A correlation in the repulsive lattice gas on a three-dimensional net with coordination 6

The infinite net has sites A, B and C in each cell (x,y,z). The bonds are A–A(0,0,1), A–B, A–B(−1,0,0), A–C, A–C(0,−1,0), B–B(0,0,1), B–C, B–C(0,−1,0), C–C(0,0,1) and their translates, where a bare letter means cell 0. Each site holds n = 0 or 1 particles. The Boltzmann weight has a factor (1/3)^(nᵢnⱼ) for each bond. Bound ⟨nᵢnⱼ⟩ on sites C and C(0,0,1), averaged over the lattice's symmetries, in any periodic Gibbs state.

Bounds are rounded outwards (lower ones down, upper ones up), and the gaps between them come from the printed numbers.

Averaging over lattice symmetries keeps a state Gibbs. In a Gibbs state any finite set of free sites has Boltzmann probabilities given its boundary (the Dobrushin–Lanford–Ruelle equations), but the boundary's distribution is unknown. So any quantity's average lies between its least and greatest conditional mean, and terms that average to zero by symmetry may be added to it first. The tables give these conditional means, with one boundary state for each distinct row of means, and in each ⟨X⟩ is the wanted average.

Let site 0 = C be free, with the boundary 1 = A, 2 = A(0,1,0), 3 = B, 4 = B(0,1,0), 5 = C(0,0,1), 6 = C(0,0,−1). Take X = (n₀n₅ + n₀n₆)/2, Y = n₀ and V = (n₅ + n₆)/2. By symmetry ⟨Y⟩ = ⟨V⟩.
boundary | odds 0:1 | X | Y | V | X + (1/6)(Y − V)
000000 | 1:1 | 0 | 1/2 | 0 | 1/12
000001 | 3:1 | 1/8 | 1/4 | 1/2 | 1/12
000011 | 9:1 | 1/10 | 1/10 | 1 | −0.050
000100 | 3:1 | 0 | 1/4 | 0 | 0.042
000101 | 9:1 | 1/20 | 1/10 | 1/2 | −0.017
000111 | 27:1 | 1/28 | 1/28 | 1 | −0.125
001100 | 9:1 | 0 | 1/10 | 0 | 0.017
001101 | 27:1 | 1/56 | 1/28 | 1/2 | −0.060
001111 | 81:1 | 1/82 | 1/82 | 1 | −0.152
011100 | 27:1 | 0 | 1/28 | 0 | 0.006
011101 | 81:1 | 1/164 | 1/82 | 1/2 | −0.075
011111 | 243:1 | 1/244 | 1/244 | 1 | −0.162
111100 | 81:1 | 0 | 1/82 | 0 | 0.002
111101 | 243:1 | 1/488 | 1/244 | 1/2 | −0.081
111111 | 729:1 | 1/730 | 1/730 | 1 | −0.165
X is least at 000000, 000100 and three other rows, so ⟨X⟩ ≥ 0. X + (1/6)(Y − V) is greatest at 000000 and 000001, so ⟨X⟩ ≤ 1/12.

Using every such identity gives a linear program for the boundary states' probabilities. Each row below adds one set of free sites, which replaces any that it contains. Gaps are relative to |⟨nᵢnⱼ⟩|, which is 0.0245 at the last row's midpoint.
region added | unknowns | ⟨nᵢnⱼ⟩ ≥ | ⟨nᵢnⱼ⟩ ≤ | gap | time
each single site | 57 | 0.002 | 0.058 | 229% | 0.02 s
A, B | 93 | 0.002 | 0.056 | 220% | 0.02 s
C(0,−1,0), A | 392 | 0.007 | 0.038 | 127% | 0.1 s
C, C(0,0,1) | 560 | 0.015 | 0.036 | 86% | 0.2 s
C(0,−1,0), A, B | 792 | 0.015 | 0.035 | 82% | 0.4 s
A, B, A(0,0,1) | 2,072 | 0.016 | 0.033 | 69% | 13 s
A, B, A(0,0,1), B(0,0,1) | 1,504 | 0.016 | 0.033 | 69% | 2 s

In row 3, the range is [0.000, 0.125] from one region and its own symmetries alone, [0.001, 0.057] with identities between single sites and [0.006, 0.040] with those between pairs. Using translations as the only lattice symmetry gives [0.002, 0.048]. The largest shifts, in total variation, that each neighbour alone can cause in a site's distribution sum to as much as 6×1/4 = 1.50, so Dobrushin's criterion does not apply. With the weight (1/3)^(nᵢnⱼ) changed to w^(nᵢnⱼ), row 3 gives [0.0005, 0.016] at w = 1/8, [0.001, 0.023] at w = 1/5, [0.026, 0.061] at w = 1/2 and [0.064, 0.096] at w = 2/3.